Barta's bound for the Heisenberg model on a 16-site fragment of the honeycomb lattice

For 16 spins 1/2, H = Σ Sᵢ·Sⱼ over 18 bonds: 1–2, 1–3, 2–4, 3–6, 4–5, 4–7, 6–7, 6–8, 7–9, 8–10, 9–11, 10–11, 10–12, 11–13, 12–15, 13–14, 13–16, 15–16. Bound the lowest energy E with total Sᶻ = 1, and the step from E to the lowest energy with Sᶻ = 2.

Bounds are rounded outwards (lower ones down, upper ones up) unless marked “about”. Errors and the step's range come from the printed bounds.

Rotating the sublattice {1,4,6,9,10,13,15} by π about z (Marshall) makes every exchange element −1/2, so E ≥ min Hψ/ψ for any ψ > 0 on the 11,440 configurations with 7 spins down. By Lieb–Mattis the ground state has spin (9 − 7)/2 = 1, so E is its energy. If a counts antiparallel bonds, ψ = 1 has Hψ/ψ = 4.5 − a. As a is at most 18 and averages 18×2×7×9/(16×15) = 189/20, −13.5 ≤ E ≤ −4.950.

Take ψ = tᵃ with t = 1.39. Exchanging an antiparallel bond's spins adds −½t^(the change in a) to the diagonal energy. The worst configuration at each a:
a | configurations | down spins of the worst | Hψ/ψ
18 | 1 | {1,4,6,9,10,13,15} | −4.5 − ½(6t⁻² + 8t⁻³ + 4t⁻⁴) ≥ −8.078
16 | 11 | {1,5,6,9,10,13,15} | −3.5 − ½(t² + 1 + t⁻¹ + 5t⁻² + 6t⁻³ + 2t⁻⁴) ≥ −8.005
15 | 52 | {1,4,6,7,10,13,15} | −3 − ½(t³ + 1 + 3t⁻¹ + 7t⁻² + 3t⁻³) ≥ −8.292
14 | 182 | {1,4,7,8,11,13,15} | −2.5 − ½(6 + 6t⁻¹ + 2t⁻²) ≥ −8.176
13 | 494 | {2,4,6,10,11,13,15} | −2 − ½(t³ + t² + 3 + 4t⁻¹ + 3t⁻² + t⁻³) ≥ −8.211
12 | 1058 | {1,5,6,9,11,13,15} | −1.5 − ½(t⁴ + t² + t + 3 + 2t⁻¹ + 3t⁻² + t⁻³) ≥ −8.210
11 | 1710 | {1,4,7,10,11,12,13} | −1 − ½(t³ + 2t² + 2t + 3 + 2t⁻¹ + t⁻²) ≥ −8.144
10 | 2111 | {2,3,4,10,11,12,13} | −0.5 − ½(2t³ + 2t² + 2t + 3 + t⁻²) ≥ −8.267
9 | 2110 | {1,3,5,9,10,11,15} | −½(t⁴ + 2t³ + 2t² + t + 1 + t⁻¹ + t⁻²) ≥ −8.298
8 | 1735 | {2,4,6,7,8,13,16} | 0.5 − ½(3t³ + 4t² + 1) ≥ −7.893
7 | 1144 | {1,3,5,9,10,11,12} | 1 − ½(t⁴ + 3t³ + 3t²) ≥ −7.794
6 | 576 | {1,2,3,9,10,11,12} | 1.5 − ½(t⁴ + 4t³ + t²) ≥ −6.704
5 | 202 | {4,5,7,9,10,11,12} | 2 − ½(2t⁴ + 2t³ + t²) ≥ −5.385
4 | 44 | {4,5,7,9,11,13,14} | 2.5 − ½(2t⁴ + 2t³) ≥ −3.919
3 | 8 | {1,2,3,4,6,7,8} | 3 − ½(2t³ + t²) ≥ −0.652
2 | 2 | {1…7} | 3.5 − ½(2t³) ≥ 0.814
So E ≥ −8.298. Raising t worsens the row a = 9, and lowering it a = 15. Numerically, those values of a hold 0.95% and 16% of the true state's weight.

For comparison, H is the sum of the stars of 2 and 3 bonds around {1,4,6,9,10,13,15}, with the minima −(2 + 2)/4 and −(3 + 2)/4, so E ≥ −3×1 − 4×1.25 = −8.

The eigenvector certifies −7.31959 ≤ E ≤ −7.31958. Barta's and Rayleigh's bounds, each optimized, with parameters counted after symmetry and errors relative to that upper end:
  tᵃ (1 parameter): −8.293 (13%) and −6.880 (6.0%)
  a factor per bond and site (17 parameters, 0.2 s): −7.855 (7.3%) and −7.039 (3.8%)
  + pairs at distance 2 (31 parameters, 0.4 s): −7.752 (5.9%) and −7.172 (2.0%)
  + all pairs (63 parameters, 2 s): −7.589 (3.7%) and −7.266 (0.73%)
Rayleigh's best t is about 1.592, and at its unrounded value Barta's bound is about −12.1.

With 6 spins down, such functions give [−6.925, −6.608]. So by them alone the step lies between −6.925 + 7.266 = 0.341 and −6.608 + 7.589 = 0.981. That sector's eigenvector certifies [−6.63685, −6.63684], and the two eigenvectors narrow the difference to [0.68273, 0.68275].